The ground-state spin of spins 3/2 on a pentagonal prism with all its sides capped

All 15 sites have spin s = 3/2. H = Σ J Sᵢ·Sⱼ over 35 bonds:
J = 4 on 1–6, 2–7, 3–8, 4–9, 5–10
J = 2 on 1–2, 1–5, 2–3, 3–4, 4–5, 6–7, 6–10, 7–8, 8–9, 9–10
J = 1 on 1–11, 1–15, 2–11, 2–12, 3–12, 3–13, 4–13, 4–14, 5–14, 5–15, 6–11, 6–15, 7–11, 7–12, 8–12, 8–13, 9–13, 9–14, 10–14, 10–15
Without diagonalizing, which total spin from 1/2 to 45/2 has the least energy E(S)? M is the total Sᶻ.

Bounds are rounded outwards (lower ones down, upper ones up). Differences and the percentage come from the printed bounds.

Lieb–Mattis fails on the loop 1–2–11–1, with its 3 antiferromagnetic bonds. A best collinear state turns 2, 4, 5, 6, 8 down and frustrates 12 bonds, for an energy −135 + 2×31.5 = −72 and |M| = 15/2. Others tie with it at |M| = 3/2 and 9/2.

S(A) sums the spins on the sites A, and a ⊗ b → c gives the sizes of two spins and of their sum. In a coupled state Sᵢ acts as gᵢS(A) (projection theorem), with g = 1 at first. Joining A to B adds the energy K times the product S(A)·S(B), where K = Σ J gᵢgⱼ over the bonds between them:
  Align S(1,4,10) to 9/2: g = 1/3.
  Align S(2,8) to 3: g = 1/2.
  Align S(3,7) to 3: g = 1/2.
  Align S(5,6,9) to 9/2: g = 1/3.
  Align S(11,12,13) to 9/2: g = 1/3.
  Align S(14,15) to 3: g = 1/2.
  S(1,4,10) with S(5,6,9), 9/2 ⊗ 9/2 → 1: product (2 − 24.75 − 24.75)/2 = −23.75, K = 4×2×(1/3)×(1/3) + 3×4×(1/3)×(1/3) = 20/9, energy −475/9; g scales by 1/2 and 1/2.
  S(1,4,5,6,9,10) with S(14,15), 1 ⊗ 3 → 2: product (6 − 2 − 12)/2 = −4, K = 8×1×(1/6)×(1/2) = 2/3, energy −8/3; g scales by (2 − 4)/6 = −1/3 and 4/3.
  S(2,8) with S(3,7), 3 ⊗ 3 → 1: product (2 − 12 − 12)/2 = −11, K = 2×2×(1/2)×(1/2) + 2×4×(1/2)×(1/2) = 3, energy −33; g scales by 1/2 and 1/2.
  S(2,3,7,8) with S(11,12,13), 1 ⊗ 9/2 → 7/2: product (15.75 − 2 − 24.75)/2 = −5.5, K = 8×1×(1/4)×(1/3) = 2/3, energy −11/3; g scales by (2 − 5.5)/15.75 = −2/9 and 11/9.
  S(1,4,5,6,9,10,14,15) with S(2,3,7,8,11,12,13), 2 ⊗ 7/2 → 11/2: product (35.75 − 6 − 15.75)/2 = 7, K = 4×2×(−1/18)×(−1/18) + 4×1×(−1/18)×(11/27) = −16/243, energy −112/243.
So min E ≤ −475/9 − 8/3 − 33 − 11/3 − 112/243 < −92.57, with S = 11/2. A matrix-product state certifies E(11/2) ≤ −104.3. Any sector with a lower bound above that is out.

Split H − 11M into solvable pieces and their symmetry images, whose minima add up to a lower bound. M′ is a piece's own M:
  0.25 S(1,2,11)² − 1.25M′ is least at spin 3/2: 0.25×3.75 − 1.25×(3/2) = −0.9375 [10 images]
  0.25 S(1,6,11)² − 1.25M′ is least at spin 3/2: 0.25×3.75 − 1.25×(3/2) = −0.9375 [10 images]
  1.5 S(1,7)·S(2,6) − 3M′ is least at 3 ⊗ 3 → 1: 1.5×(−11) − 3×1 = −19.5; likewise S(1,10)·S(5,6), S(2,8)·S(3,7), S(3,9)·S(4,8) and S(4,10)·S(5,9)
Bonds in several pieces get their full J: 1.5 + 0.5 = 2 on 1–2; 2×1.5 + 2×0.5 = 4 on 1–6; 2×0.5 = 1 on 1–11 (and bonds equivalent by symmetry). The pieces' fields total 2×3 + 4×1.25 = 11 on 1…10; 4×1.25 = 5 on 11…15. The field missing on single spins costs at most 5×6×(3/2) = 45. Subtract the squares' s(s+1) terms, 56.25. The sum is −10×0.9375 − 10×0.9375 − 5×19.5 − 45 − 56.25 = −217.5, so at M = S, E(S) ≥ −217.5 + 11S. That reaches −104.3 at S ≈ 10.29, and excludes S ≥ 21/2.

A moment bound minimizes ⟨H⟩ requiring only ⟨O†O⟩ ≥ 0 for spin polynomials O of a given degree (at degree 3, scalars and vectors on connected sites), and that S² acts as S(S+1) in the moments used. Optimality adds two facts about a sector's lowest state: ⟨[H, Sᵢ·Sⱼ×Sₖ]⟩ = 0, and ⟨[O, [H, O]]⟩ ≥ 0 for O = Σ c Sᵢ·Sⱼ. Certified bounds on E(S) (costs are for S = 11/2), with a dash where one wasn't run:
S | multiplets | degree 1 (10 moments, <0.1 s) ≥ | degree 2 (339, 0.7 s) ≥ | + optimality (339, 0.8 s) ≥ | + degree 3 (2896, 18 s) ≥ | trial ≤
1/2 | 4,833,010 | −139.63 | −107.76 | −107.12 | – | −104.17
3/2 | 8,976,188 | −139.69 | −107.80 | −107.18 | −105.70 | −104.07
5/2 | 1.2×10⁷ | −139.79 | −107.79 | −107.20 | −105.76 | −103.94
7/2 | 1.3×10⁷ | −139.93 | −107.74 | −107.19 | −105.81 | −104.08
9/2 | 1.3×10⁷ | −140.11 | −107.65 | −107.15 | −105.84 | −104.11
11/2 | 1.2×10⁷ | −140.33 | −107.55 | −107.08 | −105.83 | −104.30
13/2 | 1.0×10⁷ | −140.58 | −107.06 | −106.53 | −105.33 | −104.17
15/2 | 7,884,800 | −140.06 | −104.95 | −104.49 | −103.40 | –
17/2 | 5,698,395 | −138.01 | −100.25 | – | – | –
19/2 | 3,832,570 | −134.43 | −93.92 | – | – | –
The spins not listed are already excluded.

Degree 1 removes none; degree 2 removes S = 17/2 and 19/2; optimality removes none; degree 3 removes S = 15/2. E(11/2) is enclosed to 1.53 (1.5% of 104.3). The bounds don't decide among S = 1/2 to 13/2. The trial energy for S = 1/2 is 0.13 above that for 11/2, and E(1/2) is enclosed to 2.95.

Uncertified mean ⟨Sᶻᵢ⟩ at M = S = 11/2 in the last relaxation (trial state in brackets): −0.12 (−0.14) on {1…10}, 1.34 (1.37) on {11…15}. Over all sites they add up to M, apart from rounding.